Seven quantum particles joined as a network of 10 bonds: bounds from springs

Seven distinguishable particles of mass 1 move in the two-dimensional continuum at zero total momentum. They are bonded along 12, 15, 16, 23, 27, 34, 36, 45, 46, 56, and H = Σpᵢ²/2mᵢ + Σ_bonds v(r), with ħ = 1. Bound the ground-state energy E for v = −1/√r and v = r.

Bounds are rounded outwards (lower ones down, upper ones up), and the constants in their formulas in the safe direction. Percentages come from the printed numbers.

If the kinetic energy is at least Σap², with each p conjugate to its bond, then E is at least the sum of the lowest levels e(a) of ap² + v. The naive split divides each particle's 1/2m equally among its bonds. Any springs kr²/2 on the bonds give a split that wastes nothing: if their ground state has ⟨r²⟩ = D on a bond, then a = kD²/2 and p = Σₗ⟨rₗ·r⟩pₗ/⟨r²⟩ (optimized Hall–Post). In the tables D, a and e are rounded down in turn, and sums count each bond of a row. For k = 1 the normal modes' z = ω² solve (z² − 5z + 3)(z² − 7z + 11)(z² − 8z + 14) = 0, and are 0.697, 2.38, 2.59, 4.30, 4.62, 5.41, so Σω = ΣD ≈ 10.54.
bonds | naive a | D | a
12, 23 | 1/6 + 1/6 = 1/3 | 1.10104 | 0.60614
15, 34 | 1/6 + 1/6 = 1/3 | 1.03765 | 0.53835
16, 36 | 1/6 + 1/8 = 7/24 | 0.99086 | 0.49090
27 | 1/6 + 1/2 = 2/3 | 1.32380 | 0.87622
45 | 1/6 + 1/6 = 1/3 | 1.03161 | 0.53210
46, 56 | 1/6 + 1/8 = 7/24 | 0.96098 | 0.46174

For v = −1/√r, scaling gives e(a) ≥ −0.645655/a^(1/3). The best springs obey k ∝ 1/D^(5/4), solved by iteration (0.06 s) and rounded.
bond | naive e | e at k = 1 | tuned k | D | a | e
12 (×2) | −0.9312 | −0.7630 | 0.72 | 1.2813 | 0.5910 | −0.7694
15 (×2) | −0.9312 | −0.7937 | 0.87 | 1.1039 | 0.5300 | −0.7979
16 (×2) | −0.9736 | −0.8185 | 0.93 | 1.0433 | 0.5061 | −0.8102
27 | −0.7391 | −0.6748 | 0.4 | 2.0481 | 0.8389 | −0.6846
45 | −0.9312 | −0.7968 | 0.89 | 1.0789 | 0.5179 | −0.8040
46 (×2) | −0.9736 | −0.8354 | 1 | 0.9843 | 0.4844 | −0.8222
Summing over bonds gives E ≥ −9.2895 (naive), −7.8928 (k = 1) and −7.8880 (tuned k). Parabolas α + 0.166 kr²/2 that touch v lie above it, so envelope theory gives Σα + Σω ≤ −9.6237 + 9.4549 × √0.166, and E ≤ −5.7714. A Gaussian with variances sD has ⟨H⟩ ≤ 2.3638/s − 9.9282/s^(1/4), so E ≤ −7.5683 at s = 0.937. Write it as exp(−ρ²/4s). Any function of this hyperradius ρ sees at most −0.78794∇² − 17.983/√ρ in 12 dimensions, the operator that reproduces those terms, so E ≤ −7.6298.
Thus −7.8880 ≤ E ≤ −7.6298. Relative to the best upper bound, the three splits fall short by 22%, 3.4% and 3.4%, and the envelope misses by 24%. Tuning the springs closes 2% of the gap left at k = 1.

For v = r, scaling gives e(a) ≥ 1.73721 a^(1/3). The best springs obey k ∝ 1/√D, solved by iteration (0.06 s) and rounded.
bond | naive e | e at k = 1 | tuned k | D | a | e
12 (×2) | 1.204 | 1.470200 | 0.92 | 1.14443 | 0.60247 | 1.467227
15 (×2) | 1.204 | 1.413211 | 0.96 | 1.05647 | 0.53574 | 1.410924
16 (×2) | 1.152 | 1.370408 | 0.98 | 1.00504 | 0.49495 | 1.374166
27 | 1.517 | 1.662353 | 0.81 | 1.46432 | 0.86841 | 1.657399
45 | 1.204 | 1.407721 | 0.96 | 1.04722 | 0.52640 | 1.402676
46 (×2) | 1.152 | 1.342718 | 1 | 0.96825 | 0.46875 | 1.349478
Summing over bonds gives E ≥ 12.145 (naive), 14.263148 (k = 1) and 14.263665 (tuned k). Parabolas α + 1.02 kr²/2 that touch v lie above it, so envelope theory gives Σα + Σω ≤ 5.184 + 10.233 × √1.02, and E ≤ 15.519. A Gaussian with variances sD has ⟨H⟩ ≤ 2.5581/s + 13.037 √s, so E ≤ 14.318 at s = 0.536. Functions of its hyperradius see at most −0.85270∇² + 3.8426 ρ in 12 dimensions, so E ≤ 14.305.
Thus 14.263665 ≤ E ≤ 14.305. Relative to the best upper bound, the three splits fall short by 15%, 0.29% and 0.29%, and the envelope misses by 8.5%. Tuning the springs closes 1% of the gap left at k = 1.